Ground-state bootstrap of an anharmonic well in a magnetic field

A spinless particle of unit mass and charge moves in ℝ², with ħ = 1, in a uniform field B = 0.5 across the plane. H = ½(p − A)² + V, with A = ½B(−y, x) and
  V = −(x² + y²) + 0.1(x² + y²)² + 0.1(x² + y²)³ − 0.5(x³ − 3xy²).
Bound the ground energy E₀ on both sides.

Bounds, including those on V and trial energies, are rounded outwards (lower ones down, upper ones up). Widths, growth factors and percentages come from the printed numbers, and keep two significant digits.

Expanded,
  H = 0.5p_x² + 0.5p_y² − 0.25xp_y + 0.25yp_x + 0.1x⁶ + 0.3x⁴y² + 0.3x²y⁴ + 0.1y⁶ + 0.1x⁴ + 0.2x²y² + 0.1y⁴ − 0.5x³ + 1.5xy² − 0.96875x² − 0.96875y².
Means are averaged over the symmetry y → −y with complex conjugation. The equations of motion are
  i[H, x] = p_x + 0.25y
  i[H, y] = p_y − 0.25x
  i[H, p_x] = 0.25p_y − 0.6x⁵ − 1.2x³y² − 0.6xy⁴ − 0.4x³ − 0.4xy² + 1.5x² − 1.5y² + 1.9375x
  i[H, p_y] = −0.25p_x − 0.6x⁴y − 1.2x²y³ − 0.6y⁵ − 0.4x²y − 0.4y³ − 3xy + 1.9375y
and stationarity gives
  O = y: ⟨p_y⟩ − 0.25⟨x⟩ = 0
  O = p_x: (20⟨p_y⟩ − 48⟨x⁵⟩ − 96⟨x³y²⟩ − 48⟨xy⁴⟩ − 32⟨x³⟩ − 32⟨xy²⟩ + 120⟨x²⟩ − 120⟨y²⟩ + 155⟨x⟩)/80 = 0
  O = xy: ⟨xp_y⟩ + ⟨yp_x⟩ − 0.25⟨x²⟩ + 0.25⟨y²⟩ = 0
  O = xp_x: (80⟨p_x²⟩ + 20⟨xp_y⟩ + 20⟨yp_x⟩ − 48⟨x⁶⟩ − 96⟨x⁴y²⟩ − 48⟨x²y⁴⟩ − 32⟨x⁴⟩ − 32⟨x²y²⟩ + 120⟨x³⟩ − 120⟨xy²⟩ + 155⟨x²⟩)/80 = 0
  O = yp_y: (80⟨p_y²⟩ − 20⟨xp_y⟩ − 20⟨yp_x⟩ − 48⟨x⁴y²⟩ − 96⟨x²y⁴⟩ − 48⟨y⁶⟩ − 32⟨x²y²⟩ − 32⟨y⁴⟩ − 240⟨xy²⟩ + 155⟨y²⟩)/80 = 0
No operator lowers the ground energy, so ⟨O†[H, O]⟩ ≥ 0:
  O = x − iy: −⟨xp_y⟩ + ⟨yp_x⟩ + 0.25⟨x²⟩ + 0.25⟨y²⟩ + 1 ≥ 0
  O = p_x + ip_y: (−20⟨p_x²⟩ − 20⟨p_y²⟩ + 48⟨x⁵p_y⟩ − 48⟨x⁴yp_x⟩ + 96⟨x³y²p_y⟩ − 96⟨x²y³p_x⟩ + 48⟨xy⁴p_y⟩ − 48⟨y⁵p_x⟩ + 32⟨x³p_y⟩ − 32⟨x²yp_x⟩ + 32⟨xy²p_y⟩ − 32⟨y³p_x⟩ − 120⟨x²p_y⟩ − 240⟨xyp_x⟩ + 120⟨y²p_y⟩ − 155⟨xp_y⟩ + 155⟨yp_x⟩ + 144⟨x⁴⟩ + 288⟨x²y²⟩ + 144⟨y⁴⟩ + 64⟨x²⟩ + 64⟨y²⟩ − 155)/80 ≥ 0
  O = p_x − ip_y: (20⟨p_x²⟩ + 20⟨p_y²⟩ − 48⟨x⁵p_y⟩ + 48⟨x⁴yp_x⟩ − 96⟨x³y²p_y⟩ + 96⟨x²y³p_x⟩ − 48⟨xy⁴p_y⟩ + 48⟨y⁵p_x⟩ − 32⟨x³p_y⟩ + 32⟨x²yp_x⟩ − 32⟨xy²p_y⟩ + 32⟨y³p_x⟩ + 120⟨x²p_y⟩ + 240⟨xyp_x⟩ − 120⟨y²p_y⟩ + 155⟨xp_y⟩ − 155⟨yp_x⟩ + 144⟨x⁴⟩ + 288⟨x²y²⟩ + 144⟨y⁴⟩ + 64⟨x²⟩ + 64⟨y²⟩ − 155)/80 ≥ 0
  O = p_x − ix: (−160⟨p_x²⟩ + 40⟨xp_y⟩ − 40⟨yp_x⟩ − 96⟨x⁶⟩ − 192⟨x⁴y²⟩ − 96⟨x²y⁴⟩ + 176⟨x⁴⟩ + 224⟨x²y²⟩ + 48⟨y⁴⟩ + 240⟨x³⟩ − 240⟨xy²⟩ + 406⟨x²⟩ + 32⟨y²⟩ − 240⟨x⟩ − 75)/160 ≥ 0
  O = p_y − iy: (−160⟨p_y²⟩ + 40⟨xp_y⟩ − 40⟨yp_x⟩ − 96⟨x⁴y²⟩ − 192⟨x²y⁴⟩ − 96⟨y⁶⟩ + 48⟨x⁴⟩ + 224⟨x²y²⟩ + 176⟨y⁴⟩ − 480⟨xy²⟩ + 32⟨x²⟩ + 406⟨y²⟩ + 240⟨x⟩ − 75)/160 ≥ 0
Products of x and p are Weyl-ordered.

The lowest Landau level and V ≥ −2.302, which a sum of squares proves, give E₀ ≥ −2.052.

By themselves, squares O†O with O above weight 3 add nothing, since their leading terms can't cancel. They count in the rows that impose both ⟨O†O⟩ ≥ 0 and ⟨O†[H, O]⟩ ≥ 0. The weights are 1 for x and y and 3 for each momentum. The table has the least and greatest ⟨H⟩ that the constraints allow, for all O up to a weight, from exactly checked semidefinite duals. The width between them is relative to E₀ − min V ≈ 2.26.

constraints | free moments | lower | upper | width | seconds
squares only | 27 | −0.72 | none | — | 0.01
both, weight 3 | 27 | −0.72 | 0.56 | 0.57 | 0.07
both, weight 4 | 48 | −0.105 | 0.24 | 0.15 | 0.2
both, weight 5 | 76 | −0.053 | 0.15 | 0.090 | 0.7
both, weight 6 | 106 | −0.03977 | 0.053 | 0.041 | 3
both, weight 7 | 148 | −0.0395748 | −0.039553 | 9.6×10⁻⁶ | 14
both, weight 8 | 202 | −0.03957335 | −0.03957320 | 6.6×10⁻⁸ | 53

A trial state with 46 oscillator states a mode gives E₀ ≤ −0.03957330. With constraints left out at weight 6, each bound's distance from the opposite end of the best interval, [−0.03957335, −0.03957330], grows by the factor in brackets:

restriction | lower | upper
momenta appear in no product | −0.118 (×400) | 0.50 (×5.8)
no product of two momenta | −0.04049 (×4.7) | 0.14 (×1.9)
no O above weight 3 mixes variables | −0.078 (×200) | 0.26 (×3.2)
⟨O†[H, O]⟩ ≥ 0 only to weight 5, stationarity kept | −0.03983 (×1.3) | 0.07 (×1.2)
⟨O†O⟩ only to weight 5 | −0.0471 (×38) | 0.14 (×1.9)

With ⟨H⟩ at most the trial state's energy, the constraints bound other means, beside uncertified values.

mean of | certified at weight 6 | an optimum with squares only
L = xp_y − yp_x | [0.0581, 0.0604] | 0.35
x² + y² | [1.2797, 1.2848] | 2.01
x | [−0.0042, 0.0044] | 0 within 10⁻⁴
x² − y² | [−0.0040, 0.0039] | 0 within 10⁻⁴
(x² + y²)² | [2.556, 2.570] | 4.42

The trial states (x + iy)ᵐ exp(−(x² + y²)/4v) have energies
  m = 0: 0.25/v − 1.9375v + 0.8v² + 4.8v³ ≤ 0.278 at v = 0.43
  m = 1: 0.5/v − 0.25 − 3.875v + 2.4v² + 19.2v³ ≤ 0.936 at v = 0.34
At B = 0, weight 6 and a trial state put the ground energy in [−0.07270, −0.07251], so the diamagnetic shift is in [0.032936, 0.033127]. Keeping the zero-field state adds B²⟨x² + y²⟩/8 ≈ 0.04039, which is 22% above the shift's upper bound. In other fields, at weight 6:

B | E₀ | ⟨xp_y − yp_x⟩
0.25 | [−0.065, 0.034] | [0.008, 0.081]
0.75 | [0.0006, 0.091] | [0.08, 0.21]
1 | [0.055, 0.145] | [0.12, 0.30]